Levels of a power plus a logarithm in two dimensions, bounded by its classical partition function

In the continuum in two dimensions, H = −∇² + V(r) (ħ = 1, mass ½), with V(r) = r + 4 ln r. Bound the lowest level E for |m| = 1, 2, 4, 5, 7 and 8, from integrals of the Boltzmann factor e^(−tV). Errors, in brackets, are relative to the kinetic energy.

Bounds are rounded outwards (lower ones down, upper ones up). Errors come from the printed numbers, unless stated otherwise.

Dividing out r^|m| makes each of these levels a ground state in D = 2 + 2|m| dimensions. There the classical partition function is Z = cJ/t^(D/2), with J = ∫r^(D−1) e^(−tV) dr and c = 2^(1−D)/Γ(D/2). Golden–Thompson gives e^(−tE) ≤ Z for every t (Symanzik's bound). One can instead bound the kinetic energy by the density's entropy (log-Sobolev), and then use Gibbs' variational principle. That raises the bound to E ≥ (D ln(e/2) − ln Z)/t, which is exact for an oscillator. For comparison, Hardy's inequality gives E ≥ min[V + 0.25(D − 2)²/r²]. From above, ψ = e^(−tV/2) has the energy ⟨V⟩ + 0.25t²⟨V′²⟩, where V′ = 4/r + 1. Integrals are enclosed in interval arithmetic, and errors are measured from the middle of a validated node count's interval.

For |m| = 1, D = 4, c = 1/8 and 4.016 < E < 4.017, with a kinetic energy near 2.59.
- Hardy's inequality gives the minimum of V + 1/r², at r ≈ 0.66, so E ≥ 1.29 (105%).
- Symanzik, at t = 0.78: J ≈ 1.351 and ln Z ≈ −1.282, so E ≥ 1.64 (92%).
- Log-Sobolev, at t = 0.74: J ≈ 1.338, so tE is at least about 1.227 + 1.186, and E ≥ 3.26 (29%). Numerically, Gibbs' step causes 90% of the unrounded error.
- No bound was found from the trial state here.

The log-Sobolev bound in the other sectors:
|m| | c | t | J | ln Z | lower
2 | 1/64 | 1 | 1.00000 | −4.15888 | 5.99 (16%)
4 | 1/12288 | 1.5 | 1.185 | −11.274 | 9.56 (7.1%)
5 | 1/245760 | 1.7 | 2.063 | −14.872 | 10.91 (5.4%)
7 | 1/165150720 | 2 | 19.69 | −21.487 | 13.19 (3.6%)
8 | 1/5284823040 | 2.2 | 43.87 | −25.703 | 14.19 (3.1%)

The other two lower bounds, the trial state's upper bound, and the true level with its uncertified kinetic energy:
|m| | Hardy | Symanzik | trial state | E between | ⟨T⟩
2 | 4.70 (62%) | 4.28 (76%) | 9.60 (110%) | 6.453 and 6.454 | 2.85
4 | 8.65 (34%) | 7.59 (66%) | 11.14 (40%) | 9.796 and 9.797 | 3.33
5 | 10.10 (28%) | 8.82 (64%) | 12.13 (29%) | 11.103 and 11.104 | 3.56
7 | 12.50 (21%) | 10.88 (62%) | 13.99 (17%) | 13.334 and 13.335 | 3.97
8 | 13.54 (19%) | 11.78 (61%) | 14.89 (14%) | 14.317 and 14.318 | 4.17

Hardy beats Symanzik for |m| = 2, 4, 5, 7 and 8, but never beats log-Sobolev here.